Moment hierarchy for the spin-1/2 Heisenberg model on the simplex-decorated hyperhoneycomb lattice, J = (0.8, 1, 1, 0.2)

Spins 1/2 sit on the infinite hyperhoneycomb lattice with every site replaced by a fully connected group of sites, one for each of its bonds. Its 3D cell has twelve sites (A1 to A8, B1 to B4), and B4(0,0,−1) is B4 shifted by (0,0,−1) cells. Each cell's 18 bonds form four symmetry classes:
class 1, J₁ = 0.8: A1–B1, A2–B2, A3–B1, A4–B3, A5–B3, A6–B4, A7–B2, A8–B4 (making three-site paths)
class 2, J₂ = 1: A1–A3, A2–A7, A4–A5, A6–A8 (making dimers)
class 3, J₃ = 1: B1–B3, B2–B4(0,0,−1) (making dimers)
class 4, J₄ = 0.2: A1–A2, A3–A7(0,1,0), A4–A6, A5–A8(−1,0,0) (making dimers)
H = Σ J Sᵢ·Sⱼ counts each bond once, with ħ = 1. Bound the ground-state energy per site, e.

Bounds and proved ranges are rounded outwards (lower ends down, upper ends up), and a tiny safety margin can shift even round values. Gaps and percentages come from the printed numbers.

Let c₁, c₂, c₃, c₄ be the means of ⟨S·S⟩ over each class. Then e = (8/15)c₁ + (1/3)c₂ + (1/6)c₃ + (1/15)c₄. Adding angular momenta shows c₃ ≥ −3/4 on a bond, c₂ + c₄ ≥ −1 on a two-arm star (A1, A2, A3) and 2c₁ + c₂ ≥ −3/4 on a triangle (A1, A3, B1). Multiplying by 1/6, 1/15 and 4/15 and summing gives e ≥ −0.3917.

Any state bounds e from above. These repeat a unit along the given cell vectors, perhaps with commuting or disjoint gates on top, so that interval arithmetic can evaluate them on the infinite lattice.
optimized unit | repeated by | e ≤
twelve unentangled spins | (1,0,0) (0,1,0) (0,0,1) | −0.1683
twelve spins with 18 commuting gates exp(−iθSᶻSᶻ), one a bond, in local axes | (1,0,0) (0,1,0) (0,0,1) | −0.375 + 10⁻⁶
two 12-site clusters | (1,0,0) (0,2,0) (0,1,−1) | −0.3753
two 12-site clusters joined by three 4-site and two 3-site gates | (1,1,−2) (1,0,0) (0,1,0) | −0.3760

The matrix ⟨P†Q⟩ over any list of operators is positive semidefinite in every state. A ground state averaged over symmetries keeps its energy, so entries can be equated under translations and 16 point operations, and many vanish or coincide by spin symmetries and time reversal. Optimizing over the remaining entries, or moments, is a semidefinite program, whose dual certificate is verified in interval arithmetic. Lists are centred on A1 and B1, with 1 included, and reach is the sum of an operator's sites' distances from the centre, in bonds. For example, with A1, B1, A3 as sites 0 to 2, the matrix's real part, summed over components, includes
P \ Q | S₀ | S₁ | S₂ | iS₀×S₁ | iS₀×S₂
S₀ | 3/4 | c₁ | c₂ | −c₁ | −c₂
S₁ | c₁ | 3/4 | c₁ | c₁ | 0
S₂ | c₂ | c₁ | 3/4 | 0 | c₂
iS₀×S₁ | −c₁ | c₁ | 0 | 3/8 − (1/2)c₁ | (1/2)c₁
iS₀×S₂ | −c₂ | 0 | c₂ | (1/2)c₁ | 3/8 − (1/2)c₂

rung | operators added (how many at each centre) | moments | e ≥ | relative gap to −0.3760 | uncertified c₁, c₂, c₃, c₄ | seconds
1 | Sᵢ to reach 1 (4+4) | 7 | −0.5051 | 34% | −0.30, −0.51, −0.75, −0.75 | <0.1
2 | Sᵢ to reach 6 (50+50) | 183 | −0.5051 | 34% | −0.30, −0.51, −0.75, −0.75 | <0.1
3 | Sᵢ·Sⱼ on bonds to reach 8 (27+27) | 282 | −0.3971 | 5.6% | −0.06, −0.63, −0.74, −0.49 | 0.1
4 | Sᵢ×Sⱼ on bonds to reach 8 (27+27) | 466 | −0.3781 | 0.56% | −0.01, −0.73, −0.74, −0.09 | 0.3
5 | rank-2 SᵢSⱼ on bonds to reach 8 (27+27) | 466 | −0.3781 | 0.56% | −0.01, −0.73, −0.74, −0.09 | 0.2
6 | products of spins two steps apart to reach 4 (42+42) | 878 | −0.3769 | 0.24% | −0.004, −0.74, −0.75, −0.06 | 0.6
7 | three-spin products to reach 4 (36+36) | 1366 | −0.3766 | 0.16% | −0.002, −0.74, −0.75, −0.05 | 2
8 | Sᵢ·Sⱼ on bonds to reach 10 (43+43); Sᵢ×Sⱼ on bonds to reach 12 (63+63); rank-2 SᵢSⱼ on bonds to reach 10 (43+43); products of spins two steps apart to reach 9 (132+132); three-spin products to reach 8 (80+80) | 4339 | −0.3766 | 0.16% | −0.002, −0.74, −0.75, −0.05 | 33
Rank 2 is the symmetric traceless part of the tensor product, and pairs two steps apart get all three products. Three-spin products live on connected triples, as Sᵢ(Sⱼ·Sₖ) and Sᵢ·(Sⱼ×Sₖ). The levels of a two-arm star require c₂ + c₄ ≥ −1, but rungs 1, 2 and 3 have −1.26, −1.26 and −1.12. Rung 4 has −0.82.

Starting from rung 7's −0.3766, each group of operators is either dropped or extended by one shell, and the extensions' gains were used to choose rung 8:
operators | e ≥ if dropped | next reach (how many) | moments | e ≥ if extended
Sᵢ | −0.3767 | 7 (74+74) | 1651 | −0.3766
Sᵢ·Sⱼ on bonds | −0.3766 | 9 (39+39) | 1467 | −0.3766
Sᵢ×Sⱼ on bonds | −0.3767 | 9 (39+39) | 1566 | −0.3766
rank-2 SᵢSⱼ on bonds | −0.3766 | 9 (39+39) | 1667 | −0.3766
products of spins two steps apart | −0.3766 | 5 (48+48) | 1426 | −0.3766
three-spin products | −0.3769 | 5 (40+40) | 1482 | −0.3766

Rung 7 raises the −0.3917 worked out above to −0.3766, with a separate certificate that isn't printed. So −0.3766 ≤ e ≤ −0.3760. Diagonalizing 12 sites with periods (1,0,0) (0,1,0) (0,0,1) gives an uncertified −0.3782, which the lower bound rules out for the infinite lattice. Minimizing and maximizing a mean under rung 7 and e ≤ −0.3760 bounds it too.
symmetry-averaged mean | rung 8, uncertified | best trial state | proved range
c₁ | −0.002 | −0.0004 | −0.007 to 0.001
c₂ | −0.743 | −0.746 | ≤ −0.730
c₃ | −0.749 | −0.750 | not run
c₄ | −0.049 | −0.032 | −0.084 to −0.019
S·S on A1–A7 (2 steps) | 0.045 | not run | 0.018 to 0.073
S·S on A1–B2 (2 steps) | 0.0001 | not run | −0.021 to 0.021
S·S on A1–A3(0,−1,0) (3 steps) | −0.005 | not run | −0.044 to 0.031
S·S on A1–B4(0,0,−1) (3 steps) | −0.0002 | not run | not run
S·S on A1–B1(0,−1,0) (4 steps) | 0.000 | not run | not run

At other values of J₄, rung 7 and a state with commuting gates, its repeating unit and angles chosen afresh for each row, give these bounds, beside the rung's uncertified means:
J₄ | e ≥ | e ≤ | relative gap | c₁ | c₂ | c₃ | c₄ | S·S on A1–A7
−0.4 | −0.3804 | −0.3749 | 1.5% | −0.004 | −0.73 | −0.75 | 0.08 | −0.08
−0.2 | −0.3764 | −0.3749 | 0.40% | −0.001 | −0.74 | −0.75 | 0.04 | −0.04
0 | −0.3751 | −0.3749 | 0.053% | 0.00 | −0.75 | −0.75 | 0.00 | 0.00
0.4 | −0.3823 | −0.3749 | 2.0% | −0.01 | −0.71 | −0.74 | −0.13 | 0.10
0.6 | −0.3948 | −0.3749 | 5.3% | −0.04 | −0.60 | −0.71 | −0.27 | 0.16
1 | −0.4517 | −0.3982 | 13% | −0.12 | −0.29 | −0.66 | −0.55 | 0.16